The Hartree–Fock weight in carbon monosulfide, from energy moments

Carbon monosulfide, CS, has a bond of 1.53 Å, with z pointing from C to S. Ĥ is the Coulomb Hamiltonian of 10 electrons (12 more are frozen) in 8 orbitals: 5σ² 6σ² 7σ² 2π⁴ of Hartree–Fock (RHF) in cc-pVTZ, and the 3 virtual combinations closest to the STO-3G space. Its rounded integrals define a finite-basis problem, not the continuum one. Energies are in mEh, with totals counted from E(RHF) = −435.353 Eh. The Fock levels are 5σ −1102 (59% on S), 6σ −691 (67% on S), 7σ −469 (78% on C), 2π −463 (72% on S), 3π 158 (72% on C) and 8σ 597 (52% on S). Percentages are uncertified weights of orbitals on atoms and, below, of vectors in excitations i → a of the RHF determinant (only the largest are listed).

ψ is the lowest of 328 ¹A₁ states (in C₂v), with energy E₀. Bound w = |⟨Φ|ψ⟩|², for the RHF determinant Φ, from its Lanczos coefficients a_k (diagonal) and b_k, which encode its energy moments, and a sharp floor under the second level. Bounds are rounded outwards. Widths are taken from the printed bounds; other table entries, intermediate steps and diagnostics use unrounded values.

As exceptions, (V/D)², the share of the variance and the share of the slack come from the printed numbers.

The second ¹A₁ level (90% 2π → 3π), rounded down, is β = 181. A verified Cholesky factorization of Ĥ − β plus a rank-one term proves that only ψ lies below it (this step needs the whole matrix, and is not timed below). So w is Φ's whole weight below 181. These are the heaviest excitations in ψ, each with the norm V and mean energy D of its part of ĤΦ, and the first-order weight (V/D)² (all uncertified):
excitation | coupling V | energy D | (V/D)² | weight in ψ
2π² → 3π² | 211 | 1059 | 0.040 | 0.037
7σ 2π → 3π 8σ | 164 | 1257 | 0.017 | 0.0094
7σ² → 3π² | 56 | 533 | 0.011 | 0.0050
2π → 3π | 0 | – | 0 | 0.0049
5σ 2π → 3π 8σ | 140 | 1874 | 0.0056 | 0.0047

Their V² make up 67% of the variance, b₁² = 373.75². With a₁ = 0, Cantelli's inequality gives w ≥ 181²/(181² + 373.75²) ≈ 0.189. Next, a₂ = 1686.41, so the Ritz values are 843.205 ∓ √(843.205² + 373.75²) = −79.12 and 1765.53. As E₀ is below the first, averaging (Ĥ − 1765.53)² in Φ gives w ≤ (373.75² + 1765.53²)/1844.65² ≈ 0.958 (Gauss). For the other side, the pivots of the Lanczos matrix minus β start from d₁ = −181, with d₂ = 1686.41 − 181 + 373.75²/181 = 2277.2. Closing the chain with a* = β + b₂²/d₂ = 181 + 829.24²/2277.2 = 483.0 makes β an eigenvalue, with the levels −172.5, 181 and 2160.9 (Gauss–Radau) and the lowest eigenvector (1, −0.4615, 0.5839). No spectrum with these moments has less weight below β (Chebyshev–Markov–Stieltjes), so w ≥ 1/(1 + 0.4615² + 0.5839²) ≈ 0.643.

Repeating this for 10 steps (0.6 ms to find a_k and b_k), the lowest levels also enclose E₀ (Lehmann, Ritz). The last column uses the uncertified w = 0.91851:
k | a_k | b_k | d_k | a* | E₀ ≥ | E₀ ≤ | w ≥ | w ≤ | width/(1 − w)
1 | 0 | 374 | −181 | −591 | −771.8 | 0 | 0.189 | 1 | 10
2 | 1686 | 829 | 2277 | 483 | −172.5 | −79.1 | 0.643 | 0.958 | 3.9
3 | 2623 | 1331 | 2140 | 1009 | −115.5 | −91.6 | 0.825 | 0.939 | 1.4
4 | 3112 | 1547 | 2102 | 1320 | −103.4 | −95.3 | 0.882 | 0.930 | 0.59
5 | 3336 | 1592 | 2016 | 1439 | −99.9 | −96.8 | 0.903 | 0.924 | 0.26
6 | 3705 | 1720 | 2267 | 1486 | −98.6 | −97.4 | 0.9123 | 0.9213 | 0.11
7 | 3233 | 1310 | 1747 | 1163 | −98.08 | −97.69 | 0.9162 | 0.9198 | 0.044
8 | 2385 | 1092 | 1222 | 1157 | −97.95 | −97.80 | 0.9174 | 0.9190 | 0.020
9 | 3040 | 1703 | 1882 | 1722 | −97.896 | −97.835 | 0.91798 | 0.91870 | 0.0088
10 | 3903 | 1495 | 2181 | 1205 | −97.871 | −97.849 | 0.91828 | 0.91857 | 0.0036

At k = 3, 82% of the slack is in the lower bound, whose spectrum puts 0.13 at 181. The true second level has no weight, and the heaviest excited levels have 0.012 at 329 (71% 2π → 3π), 0.015 at 690 (31% 6σ 7σ → 3π²) and 0.010 at 1157 (15% 7σ 2π → 3π 8σ), uncertified. Lowering β to 42 or −42 would leave w ≥ 0.620 or 0.190. Knowing E₀ = −97.85 would give Eckart's w ≥ 181/278.85 ≈ 0.649, and Gordon's w ≤ 1/(1 + (97.85/373.75)²) ≈ 0.936, and then [0.875, 0.925] at k = 2, [0.905, 0.922] at k = 3 and [0.9139, 0.9196] at k = 4.

Varying C–S, with new orbitals each time:
C–S | b₁ | a₂ | b₂ | β | w ≥ (Cantelli) | w at k = 2 | w later | heaviest excitation
1.30 Å | 369 | 1954 | 866 | 307 | 0.409 | [0.807, 0.968] | [0.9426, 0.9449] at k = 6 | 2.8% 2π² → 3π²
1.53 Å | 374 | 1686 | 829 | 181 | 0.189 | [0.643, 0.958] | [0.9162, 0.9198] at k = 7 | 3.7% 2π² → 3π²
1.80 Å | 373 | 1414 | 813 | 61 | 0.025 | [0.329, 0.943] | [0.8649, 0.8677] at k = 10 | 4.6% 2π² → 3π²
2.10 Å | 349 | 1150 | 765 | −39 | none | [0.042, 0.928] | [0.7262, 0.7299] at k = 13 | 8.1% 2π → 3π
2.40 Å | 268 | 899 | 525 | −100 | none | [0, 0.930] | [0.3872, 0.3917] at k = 17 | 24% 7σ 2π → 3π 8σ

So w falls at each step from 1.30 Å to 2.40 Å.